Two-sided bounds for a Dirac particle in the cut-off Coulomb potential

In the continuum in three dimensions (ħ = c = 1, unit mass), the radial Dirac equations are G′ + κG/r = (1 + E − V)F and F′ − κF/r = (1 − E + V)G, with V = −0.4/(r + 1). Bound the lowest level above −1 for κ = −1 (1s1/2), κ = −2 (2p3/2) and κ = 1 (2p1/2). Errors are relative to the binding energy 1 − E.

Bounds are rounded outwards (lower ones down, upper ones up). Errors come from the printed numbers.

Eliminating F shows that Q = ∫[(G′ + κG/r)²/(1 + E − V) + (1 − E + V)G²] dr vanishes on an eigenfunction. Its denominator is positive for E > −1, as V ≤ 0. Completing the square with any guess y(r) for −F/G gives Q ≥ ∫(1 + y²)(L − E)G² dr, where L = V + (1 − y² + y′ − 2κy/r)/(1 + y²). So E ≥ inf L. Since Q falls as E rises, any G with Q < 0 at a trial energy under 1 puts a level below it (Talman's minimax). Averages are taken in G². From a simple start, and with coefficients from convex optimization, each step adds the term that does best and can be rounded and proved in interval arithmetic, with near ties going to the shorter formula. A few of the others, picked by rank, are compared with it, using unrounded and uncertified optima. The tables give L at a few radii, the lower bound's error, and the time to round and prove it. Errors are measured from the middle of a validated node count's interval.

Take κ = −1 (1s1/2). As V ≥ −0.4/r, E ≥ √(1 − 0.4²) ≥ 0.9165 (95%).
1. With y = 0.13, L = V + (0.9831 + 0.26/r)/1.0169 ≥ 0.9506, tightest at r ≈ 4.0.
2. Adding r/(2 + r) removes 86% of the error. That gain would be 99% as large with 1/(1 + r) and 53% with r/(400 + r²). With y = 0.044 + 0.1054r/(2 + r), y′ + 2y/r = 0.088/r + 0.2108(3 + r)/(2 + r)² and L ≥ 0.95627, tightest at r ≈ 3.0 and ∞.
3. Adding r/(1 + r) removes 93% of the error. That gain would be 91% as large with r/√(4 + r²) and 56% with r e^(−r). The constant drops out. With y = 0.048r/(2 + r) + 0.10002r/(1 + r), y′ + 2y/r = 0.096(3 + r)/(2 + r)² + 0.10002(3 + 2r)/(1 + r)² and L ≥ 0.957114, tightest at r ≈ 4.0 and ∞.
4. Adding r/(1 + r²) removes 87% of the error. That gain would be 95% as large with r/√(4 + r²) and 36% with 1/(20 + r). With y = 0.0452r/(2 + r) + 0.10273r/(1 + r) − 0.0022r/(1 + r²), y′ + 2y/r = 0.0904(3 + r)/(2 + r)² + 0.10273(3 + 2r)/(1 + r)² − 0.0022(3 + r²)/(1 + r²)² and L ≥ 0.9571705, tightest at r ≈ 4.8 and ∞.
A node count gives 0.95717880 < E < 0.95717881.
step | L(1) | L(2.9) | L(5.5) | L(9.4) | L(20) | error | time
1 | 1.0224 | 0.9524 | 0.9517 | 0.9555 | 0.9605 | 15% | 20 ms
2 | 0.96811 | 0.95628 | 0.95662 | 0.95682 | 0.95674 | 2.1% | 90 ms
3 | 0.95829 | 0.957135 | 0.957123 | 0.957141 | 0.957143 | 0.15% | 0.2 s
4 | 0.9571829 | 0.9571785 | 0.9571709 | 0.9571746 | 0.9571761 | 0.019% | 0.3 s
G = r e^(−0.24r) has ⟨V⟩ ≈ −0.0708231 and ⟨0.24²/(1.95759 − V)⟩ ≈ 0.0284068, whose sum is below −0.04241, so E ≤ 0.95759 (0.96%). G = r e^(−0.261√(r² + 4)) has ⟨V⟩ ≈ −0.07055834 and ⟨(0.261r/√(4 + r²))²/(1.957197 − V)⟩ ≈ 0.02775471, whose sum is below −0.042803, so E ≤ 0.957197 (0.042%). The Schrödinger equation gives about 0.957440, rest mass included, which these bounds exclude even without the node count.

Take κ = −2 (2p3/2). As V ≥ −0.4/r, E ≥ √(1 − (0.4/2)²) ≥ 0.9797 (24%).
1. With y = 0.085, L = V + (0.992775 + 0.34/r)/1.007225 ≥ 0.983, tightest at r ≈ 11.
2. Adding r/(4 + r²) removes 95% of the error. That gain would be 97% as large with 1/(2 + r). With y = 0.0903 − 0.095r/(4 + r²), y′ + 4y/r = 0.3612/r − 0.095(20 + 3r²)/(4 + r²)² and L ≥ 0.983622, tightest at r ≈ 15.
3. Adding r/(2 + r) removes 43% of the error. That gain would be 69% as large with r/(100 + r²). With y = 0.06 − 0.0473r/(4 + r²) + 0.03077r/(2 + r), y′ + 4y/r = 0.24/r − 0.0473(20 + 3r²)/(4 + r²)² + 0.06154(5 + 2r)/(2 + r)² and L ≥ 0.983635, tightest at r ≈ 6.8 and 18.
A node count gives 0.983652176 < E < 0.983652177.
step | L(4) | L(8.4) | L(14) | L(21) | L(30) | error | time
1 | 0.99004 | 0.98329 | 0.98310 | 0.98355 | 0.98400 | 4.0% | 20 ms
2 | 0.983659 | 0.983650 | 0.983623 | 0.983631 | 0.983657 | 0.18% | 0.2 s
3 | 0.983763 | 0.983637 | 0.983636 | 0.983636 | 0.983637 | 0.11% | 0.2 s
G = r² e^(−0.17r) has ⟨V⟩ ≈ −0.03066569 and ⟨0.17²/(1.983683 − V)⟩ ≈ 0.01434785, whose sum is below −0.016317, so E ≤ 0.983683 (0.19%). G = r^2.14 e^(−0.178r) has ⟨V⟩ ≈ −0.0301180732 and ⟨(0.14/r − 0.178)²/(1.9836525 − V)⟩ ≈ 0.0137705634, whose sum is below −0.0163475, so E ≤ 0.9836525 (0.0020%).

Take κ = 1 (2p1/2).
1. With y = −1.259/r + 0.07, y′ − 2y/r = 3.777/r² − 0.14/r and L ≥ 0.9811, tightest at r ≈ 10.
2. Adding 1/(0.5 + r) removes 99% of the error. That gain would be 97% as large with r/(4 + r²). With y = −0.8/r + 0.0911 − 0.7993/(0.5 + r), y′ − 2y/r = 2.4/r² − 0.1822/r + 3.1972(1 + 3r)/(r(1 + 2r)²) and L ≥ 0.983339, tightest at r ≈ 3.9 and 14.
3. Adding 1/(2 + r) removes 94% of the error. That gain would be 79% as large with r/(25 + r²). With y = −1.17/r + 0.09157 − 0.2323/(0.5 + r) − 0.21255/(2 + r), y′ − 2y/r = 3.51/r² − 0.18314/r + 0.9292(1 + 3r)/(r(1 + 2r)²) + 0.21255(4 + 3r)/(r(2 + r)²) and L ≥ 0.9833691, tightest at r ≈ 12.
A node count gives 0.983371086 < E < 0.983371087.
step | L(4) | L(8.1) | L(14) | L(21) | L(30) | error | time
1 | 0.9967 | 0.9815 | 0.9818 | 0.9835 | 0.9851 | 14% | 70 ms
2 | 0.983343 | 0.983366 | 0.983340 | 0.983353 | 0.983379 | 0.19% | 0.2 s
3 | 0.9833721 | 0.9833699 | 0.9833692 | 0.9833696 | 0.9833699 | 0.012% | 0.3 s
G = r² e^(−0.17r) has ⟨V⟩ ≈ −0.03066569 and ⟨(3/r − 0.17)²/(1.983382 − V)⟩ ≈ 0.01404768, whose sum is below −0.016618, so E ≤ 0.983382 (0.066%). G = r^2.09 e^(−0.178r) has ⟨V⟩ ≈ −0.0307537076 and ⟨(3.09/r − 0.178)²/(1.9833717 − V)⟩ ≈ 0.0141253188, whose sum is below −0.0166283, so E ≤ 0.9833717 (0.0037%).

Without the node counts, the best bounds above put E(−2) − E(−1) between 0.026438 and 0.026482, and E(1) − E(−2) between −0.000284 and −0.000263, which fixes the sign of this spin–orbit splitting.